Self-gravitating matter in 3D: 26 fermions with 9, 9 and 8 in three internal states

In the 3D continuum, with ħ = G = m = 1, 26 fermions with 9, 9 and 8 in three internal states have H = Σ pᵢ²/2 − Σ 1/rᵢⱼ, with 325 pairs. Bound the lowest energy E at zero total momentum.

Final and intermediate bounds are rounded outwards (lower ones down, upper ones up). Gaps come from the printed bounds.

1. Pairs. Since Σ pᵢ² = Σ (pᵢ − pⱼ)²/26, H is 1/13 of a sum over pairs of −∇² − 13/r, whose lowest even and odd levels are −169/4 and −169/16. Ignoring the Pauli principle, E ≥ −25·(169/4) = −4225/4 ≥ −1056.3.
The swaps of internal states sum to at least the total content (column − row) of the Young diagram with rows 9, 9, 8, which is 36 + 27 + 12 = 75. So on average at least 200 pairs are odd in space, and E ≥ −(1/13)(125·(169/4) + 200·(169/16)) = −2275/4 ≥ −568.8.

2. Each particle as a nucleus. Following Lévy-Leblond, H = Σᵢ Σⱼ (pⱼ²/50 − 1/(2rᵢⱼ)) over j ≠ i. For each i the other 25 are independent fermions with levels −25/(8n²), where n = 1, 2, 3, … has 1, 4, 9, … orbitals.
For 26 choices of i they fill the shells as 3, 12, 10, and Σ 1/n² = 3 + 12/4 + 10/9 = 64/9.
So E ≥ −(25/8)·(26·(64/9)) = −5200/9 ≥ −577.8.

3. A determinant. Fill the unit oscillator's orbitals, labelled by Cartesian quanta: (0,0,0) (1,0,0) (0,1,0) (0,0,1) (2,0,0) (1,1,0) (1,0,1) (0,2,0) (0,0,2) for two internal states; (0,0,0) (1,0,0) (0,1,0) (0,0,1) (2,0,0) (1,1,0) (1,0,1) (0,2,0) for one internal state. The pair distribution follows from the form factors ⟨a|e^(ik·r)|b⟩, quoted without e^(−x/2), where x = k²/2. Each mode contributes the Laguerre polynomial Lₙ(y) on the diagonal, and the squared modulus (m!/n!)y^(n−m)[Lₘ^(n−m)(y)]² between m < n quanta, with y half the square of that component of k.
Averaged over directions, the square of the diagonal form factors' sum is 676 − 1924x/3 + 216.2x² − 1056x³/35 + 68x⁴/45.
Exchange removes the sum of all squared moduli, 9 + 59x²/15 − 5x³/7 + 27x⁴/140 (each of two internal states) and 8 + 49x²/15 − 18x³/35 + 43x⁴/315 (one internal state).
Halving the rest, Σ⟨e^(ik·rᵢⱼ)⟩ = (325 − 962x/3 + 1538x²/15 − 494x³/35 + 89x⁴/180)e^(−x). By Fourier transformation, xʲe^(−x) adds to ⟨rˢ⟩ the Gaussian's value times (−s/2)(1 − s/2)…(j − 1 − s/2).
In Σ⟨1/rᵢⱼ⟩ the powers of x count as 1, 1/2, 3/4, 15/8, … times √(2/π), which gives (325 − 481/3 + 76.9 − 741/28 + 623/192)·√(2/π) ≥ 174.21.
No particle can lose a quantum, so the centre of mass is in its ground state, and the relative motion has the oscillator energy 37 + 75/2 = 149/2, half of it kinetic.
The best dilation gives E ≤ −174.21²/149 ≤ −203.6. Jensen's inequality with Σ⟨rᵢⱼ²⟩ = 1937 would have given only −325³/(1937·149) ≤ −118.9.

Result: −568.8 ≤ E ≤ −203.6. Relative to the trial state's total binding, 203.6, the gaps are 419% (pairs), 179% (even and odd pairs) and 184% (Lévy-Leblond). As bosons in one Gaussian, the 26 would reach −(325·√(2/π))²/75 ≤ −896.5, so the Pauli principle costs at least 327.7.